Young-diagram inequalities for the SU(4) two-leg ladder

For each n ∈ ℤ, the sites aₙ and bₙ have four states (colours), P swaps two sites, and

H = Σₙ [P(aₙ, aₙ₊₁) + P(bₙ, bₙ₊₁) + 2 P(aₙ, bₙ)].

Bound the ground-state energy per cell, e, in exact rationals.

Bounds and percentage ranges are rounded outwards (lower ends down, upper ends up), but values after ≈ are rounded to the nearest. The gap and percentages come from the printed bounds.

Averaged over n, let x = ⟨P(aₙ, aₙ₊₁) + P(bₙ, bₙ₊₁)⟩/2 and y = ⟨P(aₙ, bₙ)⟩, so that e = 2x + 2y. A block here is two groups of sites, with one coupling inside each and one between them. The sum P(A) of all swaps in a group equals Σ(column − row) over the boxes of its Young diagram, which has at most four rows and is written by row lengths. The swaps across are P(A; B) = P(A ∪ B) − P(A) − P(B), and α⊗β → γ gives the diagrams of A, B and A ∪ B. A block's lowest level, averaged over its images under the lattice's symmetries, is a linear inequality on the means, and a linear program combines these.

Single bonds give x ≥ −1 and y ≥ −1, so e ≥ −2 − 2 = −4. Such blocks of three, four, five or six gain nothing in x and y alone.

Bring in the uncoupled p = ⟨P(aₙ, bₙ₊₁) + P(bₙ, aₙ₊₁)⟩/2, which must cancel in the end:
- 2P(b₁, a₂; a₁) − P(b₁, a₂) is least for [11]⊗[1] → [111], at 2(−3 + 1) − (−1) = −3, tied with [2]⊗[1] → [21], so 2x + 2y − p ≥ −3.
- P(a₁, b₁, a₃, b₃; a₂, b₂) is least for [211]⊗[2] → [2211], at −5 + 2 − 1 = −4, tied with [22]⊗[11] → [2211], [22]⊗[2] → [222] and [31]⊗[11] → [3111], so x + p ≥ −1.
Then e = (2/3)(2x + 2y − p) + (2/3)(x + p) + (2/3)y ≥ −2 − 2/3 − 2/3 = −10/3 ≈ −3.3333. An optimal point is x = −2/3, y = −1, p = −1/3.

Bring in the uncoupled q = ⟨P(aₙ, aₙ₊₂) + P(bₙ, bₙ₊₂)⟩/2, which must cancel in the end:
- P(b₁, a₂, b₂, a₃; a₁, b₃) is least for [211]⊗[2] → [2211], at −5 + 2 − 1 = −4, tied with [22]⊗[11] → [2211], [22]⊗[2] → [222] and [31]⊗[11] → [3111], so x + y + p + q ≥ −2.
- 3P(a₁, b₂, a₃; a₂) − P(a₁, b₂, a₃) is least for [111]⊗[1] → [1111], at 3(−6 + 3) − (−3) = −6, tied with [21]⊗[1] → [211] and [3]⊗[1] → [31], so 6x + 3y − 2p − q ≥ −6.
Then e = (1/4)(x + y + p + q) + (1/4)(6x + 3y − 2p − q) + (1/4)(x + p) + y ≥ −1/2 − 3/2 − 1/4 − 1 = −13/4 = −3.25. An optimal point is x = −5/8, y = −1, p = −3/8, q = 0.

All two-group blocks of up to six among seven consecutive sites (ordered a₁, b₁, a₂, …), with 7 unknowns, stay at −13/4. The uncoupled p and q were picked with hindsight, by trying subsets of the means in this program's certificate.

From above, take products of antisymmetrized blocks. A swap is −1 inside one, and between blocks its mean is the chance of equal colours. Periods of 1, 2, 3 and 4 cells were searched.
- Single sites, repeated every two cells: give colour 1 to a₁, b₂ and colour 2 to b₁, a₂. Then x = 0 and y = 0, so e ≤ 0.
- Pairs, repeated every two cells: antisymmetrize a₁b₁ in colours {1, 2} and a₂b₂ in colours {3, 4}. Then x = 0 and y = −1, so e ≤ −2.
- Up to four sites, repeated every two cells: antisymmetrize a₁b₁a₂b₂ in a singlet. Then x = (−2×1 + 2×1/4)/4 = −3/8 and y = −1, so e ≤ −11/4 = −2.75.

Numerically, weighted clusters of 8 sites certify e ≥ −3.047 (2 s), and a matrix-product state of bond dimension 32 certifies e ≤ −2.886 (7 s). The gap between the rational bounds −13/4 and −11/4 is 0.500, about 13% of the best upper bound's depth below the infinite-temperature energy of 1. By the numerical bounds, the rational lower bound's own error is 40 to 73% of that gap.

The matrix-product state has x = −0.477, y = −0.966, p = −0.332 and q = 0.312 (uncertified). Its excess over −13/4, which includes its own error, is the sum of each inequality's slack times its multiplier:

inequality | slack | multiplier | product
x + y + p + q ≥ −2 | 0.537 | 1/4 | 0.134
6x + 3y − 2p − q ≥ −6 | 0.592 | 1/4 | 0.148
x + p ≥ −1 | 0.191 | 1/4 | 0.048
y ≥ −1 | 0.034 | 1 | 0.034

These products, from the rounded means, add up to 0.364.